Two equal rooms joined by two doors

The hard box 0 < x < 8, 0 < y < 6 has a thin hard wall at x = 4, open for 0 < y < 1 and 2 < y < 5. Bound the lowest levels of the continuum −∇².

Bounds, including those on the lowest level's shift, are rounded outwards (lower ones down, upper ones up). Gaps and the shift come from the printed numbers.

Without the wall, the first levels are 25π²/576 = 0.4284 and 13π²/144 = 0.8910. With the doors shut, the first is 13π²/144 = 0.8910. At energy E, the mode sin qy with q = mπ/6 has κ = √(q² − E), and with unit value at the wall and zero at both ends, its slope drops there by D = 2κ coth 4κ.

Weinstein's method lowers the levels by relaxing ψ = 0 on the wall to the single condition ∫gψ dy = 0. Take g = 2 on (1, 1.25), 2 on (1.25, 1.75), 6 on (1.75, 2), 5 on (5, 5.25) and 1 on (5.25, 6), so that G = ∫g sin qy dy = [2 cos(q) + 4 cos(7q/4) − 6 cos(2q) + 5 cos(5q) − 4 cos(21q/4) − cos(6q)]/q. At E = 0.594:

m | κ | D | G | G²/D ≤
1 | 0.565548i | −0.93619 | 2.9268 | −9.150
2 | 0.7090 | 1.428 | 1.563 | 1.711
3 | 1.3687 | 2.7375 | 3.0782 | 3.462
4 | 1.9474 | 3.895 | −2.370 | 1.443
5 | 2.502 | 5.004 | −0.556 | 0.062
6 | 3.0456 | 6.091 | −2.6557 | 1.158
7 | 3.583 | 7.166 | 0.237 | 0.008
8 | 4.1173 | 8.235 | 1.074 | 0.141
9 | 4.649 | 9.298 | 0.376 | 0.016
10 | 5.179 | 10.36 | 0.853 | 0.071

The later terms add at most 0.999, for a total of at most −0.079. A negative total means that the constraint removes the one level below E, so λ₁ ≥ 0.594. From above, let ψ solve −∇²ψ = Eψ in each room. Across the doors it is piecewise linear, with 0 at the ends and 1 at 0.5, 4 at 2.5, 6 at 3.5 and 4 at 4.5. Its transform is F = [4 sin(q/2) − 2 sin(q) − 8 sin(2q) + 6 sin(5q/2) + 4 sin(7q/2) + 6 sin(9q/2) − 8 sin(5q)]/q². At E = 0.621:

m | κ | D | F | F²D ≤
1 | 0.58893i | −1.177 | 10.975 | −141.7
2 | 0.68965 | 1.390 | −4.315 | 25.9
3 | 1.359 | 2.718 | −4.053 | 44.7
4 | 1.9405 | 3.881 | 3.159 | 38.8
5 | 2.4966 | 4.993 | 0.604 | 1.9
6 | 3.041 | 6.082 | 1.216 | 9.0
7 | 3.5795 | 7.159 | 0.021 | 0.1
8 | 4.114 | 8.228 | −0.592 | 2.9
9 | 4.646 | 9.292 | 0.450 | 1.9
10 | 5.176 | 10.35 | −0.046 | 0.1

The later terms add at most 15.1, for a total of at most −1.3. This has the sign of ∫|∇ψ|² − Eψ², so λ₁ ≤ 0.621. With several functions of each kind the sums become matrices, whose negative eigenvalues count the levels. The first row below starts afresh, with a constant g on each piece of wall and a single hat function in each door, and later rows subdivide these, most finely near the wall's tips. Levels that the first row already fixes to within 0.05% are left out.

functions g, ψ | λ₁ | λ₃ | λ₅ | λ₁'s gap/shift | time
2, 2 | 0.573 to 0.657 | 1.51 to 1.62 | 1.85 to 1.98 | 29% | 0.1 s
7, 7 | 0.595 to 0.612 | 1.538 to 1.556 | 1.879 to 1.902 | 5.9% | 0.2 s
14, 16 | 0.6006 to 0.6047 | 1.543 to 1.548 | 1.886 to 1.892 | 1.4% | 0.3 s
31, 35 | 0.60228 to 0.60261 | 1.544 to 1.546 | 1.888 to 1.889 | 0.11% | 0.5 s

The shift of λ₁ from the shut room is 0.2883 to 0.2888, and the table divides by the first. This shift is also the splitting from the lowest odd state, since that ignores the doors.